Density-matrix conditions for an open chain of 10 sites in the extended Hubbard model

The 10 sites have one orbital each, and the nine bonds are 1–2–…–10. The Hamiltonian is H = −t Σ hᵢⱼ + U Σ nᵢ↑nᵢ↓ + V Σ (nᵢ − 1)(nⱼ − 1), where hᵢⱼ = Σσ (c†ᵢσ cⱼσ + h.c.) hops along a bond. Here t = 1, U = 8 and V = 1.5 on the bonds, so energies are in units of t.

We bound E₀, the lowest energy of this finite lattice model with five electrons and any spin, by minimizing ⟨H⟩ under conditions that every two-electron density matrix obeys. The dual solutions are verified in interval arithmetic.

Bounds are rounded outwards (lower ones down, upper ones up). Gaps, gains and their percentages come from the printed numbers, and those marked ≤ are rounded up.

The one-electron levels are ±1.919, ±1.683, ±1.310, ±0.831 and ±0.285, so five free electrons leave an open shell, with one in the orbital at −1.310. The best determinant found gives E₀ ≤ −4.589 and a Lanczos vector of spin 1/2 over 5400 determinants gives E₀ ≤ −5.236, a correlation energy of 0.647.

Averaged over spin rotations and the symmetry (1↔10, 2↔9, 3↔8, 4↔7, 5↔6), the one- and two-electron density matrices have 1355 distinct entries, which fix ⟨H⟩ and are tied by ⟨Σnᵢ⟩ = 5 and ⟨c†c(Σnᵢ − 5)⟩ = 0. Condition D asks for ⟨A†A⟩ ≥ 0 for every combination A of products cc, which gives blocks of 55 singlet and 45 triplet pairs. Alone, it lets all 10 electron pairs take the ground state of two electrons with the one-body terms divided by 4, after the products of charges are expanded. That energy is at least −2.3542 for a singlet and −2.3540 for a triplet, so E₀ ≥ 13.5 + 10×(−2.3542) = −10.0420. This puts 3.10 electrons in one orbital.

Q does the same for c†c†, and G for c†c less a constant, with 100 charge and 100 spin operators. T1 and T2 ask for ⟨A†A + AA†⟩ ≥ 0 with A made of ccc or of c†cc, in which three-electron terms cancel. Here their terms lie on at most two sites or on one of the 8 connected triples. Symmetry splits the blocks further.

conditions | largest block | seconds | E₀ ≥ | gap/correlation energy
DQ | 30 | 2.0 | −6.701 | 226%
DG | 50 | 3.3 | −5.507 | 42%
DQG | 50 | 2.8 | −5.495 | 40%
DQG + T1 | 53 | 3.9 | −5.460 | 35%
DQG + T2 terms within a bond | 50 | 3.9 | −5.495 | 40%
DQG + T2 terms on any two sites | 140 | 6.2 | −5.392 | 24%
DQG + T1 + T2 | 164 | 8.5 | −5.336 | 15%

The optima found violate the missing conditions by these lowest eigenvalues, for A with a unit vector of coefficients over distinct products of spin orbitals.

optimum | Q (singlet, triplet) | G (charge, spin) | T1 (spin ½, 3/2) | T2 (spin ½, 3/2)
D | −1.4, −1.4 | −3.4, −4.6 | −1.2, −0.21 | −2.1, −1.9
DQ | imposed | −0.83, −0.39 | −0.34, ≥ 0 | −0.50, −0.19
DG | −0.051, ≥ 0 | imposed | −0.039, ≥ 0 | −0.047, −0.0074
DQG | imposed | imposed | −0.021, ≥ 0 | −0.037, −0.011
DQG + T1 | imposed | imposed | imposed | −0.025, −0.018

A most violated T2 operator at the DQG optimum has 0.4%, 75.5% and 24.1% of its weight on one, two and three sites. Of the 0.159 that T1 and T2 gain together, T1 alone brings 22% and T2 within bonds 0%. Taking one block out of DQG lowers its unrounded bound by 3.715 for D's singlets, 1.141 for G's charge block, 0.201 for D's triplets, 0.109 for G's spin block and 0.012 for Q's singlets, and by under 0.001 for Q's triplets. Some of the uncertified optimal moments compare with the symmetry-averaged trial state's as follows.

moment | DQ | DQG | all five | trial state
⟨n₁⟩ | 0.178 | 0.234 | 0.250 | 0.251
⟨n₂⟩ | 0.672 | 0.668 | 0.675 | 0.680
⟨n₃⟩ | 0.521 | 0.488 | 0.473 | 0.472
⟨n₄⟩ | 0.575 | 0.567 | 0.570 | 0.572
⟨n₅⟩ | 0.554 | 0.543 | 0.531 | 0.525
⟨n₁↑n₁↓⟩ | 0.000 | 0.00009 | 0.0003 | 0.0003
⟨n₂↑n₂↓⟩ | 0.001 | 0.009 | 0.009 | 0.009
⟨n₃↑n₃↓⟩ | 0.001 | 0.008 | 0.011 | 0.011
⟨n₄↑n₄↓⟩ | 0.001 | 0.007 | 0.009 | 0.008
⟨n₅↑n₅↓⟩ | 0.001 | 0.006 | 0.009 | 0.009
⟨h₁₂⟩ | 0.650 | 0.754 | 0.778 | 0.789
⟨h₂₃⟩ | 0.616 | 0.773 | 0.744 | 0.723
⟨h₃₄⟩ | 0.762 | 0.807 | 0.846 | 0.865
⟨h₄₅⟩ | 0.654 | 0.754 | 0.720 | 0.664
⟨h₅₆⟩ | 0.771 | 0.810 | 0.839 | 0.863
⟨S₁·S₂⟩ | −0.003 | −0.012 | −0.016 | −0.014
⟨S₂·S₃⟩ | −0.021 | −0.140 | −0.139 | −0.144
⟨S₃·S₄⟩ | −0.020 | −0.068 | −0.062 | −0.056
⟨S₄·S₅⟩ | −0.027 | −0.101 | −0.103 | −0.094
natural occupation 2 | 1.279 | 1.532 | 1.528 | 1.524
natural occupation 3 | 1.028 | 0.925 | 0.957 | 0.985
natural occupation 4 | 0.735 | 0.448 | 0.440 | 0.428

As the electron number N varies, the first three rungs give these lower bounds.

N | best determinant | trial spin | E₀ ≤ | DQ | DG | DQG | last gap/correlation energy
2 | 4.05986 | 0 | 4.03036 | 4.03035 | 4.03035 | 4.03035 | ≤0.04%
3 | 0.176 | 1/2 | 0.050 | −0.208 | 0.022 | 0.022 | 22%
4 | −2.760 | 0 | −3.119 | −3.819 | −3.205 | −3.205 | 24%
5 | −4.589 | 1/2 | −5.236 | −6.701 | −5.507 | −5.495 | 40%
6 | −5.431 | 0 | −6.415 | −8.950 | −6.958 | −6.914 | 51%
7 | −5.361 | 1/2 | −6.674 | −10.618 | −7.622 | −7.548 | 67%